Six spin-½ electrons on Haldane's sphere at 2l = 9 with V₀ and V₁ repulsion, total spin 2

N = 6 spin-½ electrons share the 10 orbitals of one Landau level on a sphere, a finite shell with l = 9/2. That is one flux quantum above the value 2l = (3/2) N − 1 of the singlet ν = 2/3 state. With n_m the number of pairs of angular momentum 2l − m (spin triplets for odd m, singlets otherwise), and Haldane's pseudopotentials V_m as coefficients,
H = n₀ + n₁.
Bound the lowest energy E with total spin S = 2.

After allowing for any numerical error, bounds are rounded outwards (lower ones down, upper ones up), and the certificate's constant down. Gaps come from the printed numbers.

The 10 numbers n_m ≥ 0 sum to 15, of which S(S + 1)/2 + 3N(N − 2)/8 = 12 are triplets. Spread evenly over the pair states they give 5.570, the mean energy of all 2,310 states with S = S_z = 2. The best S = 2 vector in 174 occupation states (10 ms) gives E ≤ 2.815. Gaps to the upper bound are given as shares of the 2.755 gained below that mean.

Minimizing ⟨H⟩ over mean n_m, under conditions that every state obeys, bounds E from below. The rank-k density multipole has the square G_k = 6 + 2 Σ R_k(m) n_m ≥ 0, where the 6j symbol in R_k(m) = 10(−1)^m{9/2 9/2 9−m; 9/2 9/2 k} makes it a polynomial in x = (9 − m)(10 − m)/49.5 − 1: R₁ = x, R₂ = (99 x² + 2 x − 33)/64. The spin density gives G′_k = 18 + 2 (Σ_triplet − 3 Σ_singlet) R_k n_m ≥ 0.
The G_k with k ≤ 1 leave the bound at the trivial 0.
With G₁ and G₂ alone, the minimum 0.678 has n₀ ≈ 0.679, n₂ ≈ 2.32, n₃ = 873/91 and n₉ = 219/91, where R₂ ≈ 0.545, −0.485, −0.485, 1.000 and G₁ = G₂ = 0.
With G₁, …, G₈ alone, the minimum 0.766 has n₀ ≈ 0.766, n₂ ≈ 2.23, n₃ ≈ 9.32, n₇ ≈ 1.43 and n₉ ≈ 1.25, where R₇ ≈ 0.002, 0.105, −0.288, 0.485, −1.000 and G₁ = G₂ = G₇ = 0.
Each row gives the bound, and the multipole that its minimum violates most (relative to its constant term), both from unrounded n_m.
conditions | E ≥ | gap | worst multipole | time
G_k, k ≤ 1 | 0.000 | 102% | G₂ = −7.4 | <1 ms
G_k, k ≤ 2 | 0.678 | 78% | G₇ = −3.8 | <1 ms
G_k, k ≤ 3 | 0.678 | 78% | G₇ = −3.8 | <1 ms
G_k, k ≤ 4 | 0.678 | 78% | G₇ = −3.8 | <1 ms
G_k, k ≤ 5 | 0.678 | 78% | G₇ = −3.8 | <1 ms
G_k, k ≤ 6 | 0.678 | 78% | G₇ = −3.8 | <1 ms
G_k, k ≤ 8 | 0.766 | 74% | all ≥ 0 | 1 ms
all G_k, G′_k | 0.766 | 74% | all ≥ 0 | 2 ms

A rounded certificate for the full linear program subtracts
0.385 G₁ + 0.231 G₂ + 0.023 G₇ + 0.236 (triplets − 12)
from H, leaving the constant −1.00200 and pair energies ≥ 0.11736. So E ≥ 15·0.11736 − 1.00200 ≥ 0.758. The best trial state's excess of 2.057 over that sits, by unrounded values, in n₁ (48%), G₂ (17%), n₅ (12%), n₄ (12%), G₁ (5%) and G₇ (4%), with the other 2% in smaller terms. The unrounded certificate, which isn't printed, proves the stronger 0.766.

For cubic O, O†O + OO† has no three-body part, so it constrains the n_m too. Its positivity for O = a†a†a† (T1: 22 blocks up to 3×3, 50 ms) leaves the bound as it is. Adding O = a†a†a (T2: 27 blocks up to 10×10, 0.1 s) gives 1.614 (gap 44%). In all, 1.614 ≤ E ≤ 2.815, with the lower bound from the run with T2, whose own certificate isn't printed.

The mean n_m at each optimum, and the structure factor from all the unrounded n_m (uncertified):
m | x | spread evenly | linear program | + T1, T2 | best trial
0 | 0.82 | 1.04 | 0.77 | 0.98 | 0.23
1 | 0.45 | 4.53 | 0 | 0.64 | 2.59
2 | 0.13 | 0.82 | 2.23 | 1.57 | 1.83
3 | −0.15 | 3.47 | 9.32 | 7.60 | 4.99
4 | −0.39 | 0.60 | 0 | 0.19 | 0.81
5 | −0.60 | 2.40 | 0 | 1.96 | 2.26
6 | −0.76 | 0.38 | 0 | 0.00 | 0.13
7 | −0.88 | 1.33 | 1.43 | 1.31 | 1.71
8 | −0.96 | 0.16 | 0 | 0.26 | 0.01
9 | −1.00 | 0.27 | 1.25 | 0.49 | 0.45
G_k/6 for k = 1, …, 9, linear program: 0, 0, 0.88, 2.84, 0.68, 0.08, 0, 1.07, 0.29.
+ T1, T2: 0.003, 0.17, 1.24, 2.01, 0.80, 0.28, 0.24, 0.57, 0.56.
Best trial: 0.04, 0.25, 0.83, 1.26, 0.81, 0.58, 0.61, 0.67, 0.46.

The same conditions, spin by spin:
S | E ≥ | E ≤
0 | 0.778 | 1.773
1 | 0.931 | 1.986
2 | 1.614 | 2.815
3 | 3.195 | 3.401
The ground state must have S = 0, 1 or 2. A Zeeman term −B S_z forces S = 3 when B > 1.787, and can't when 0 ≤ B < 0.604.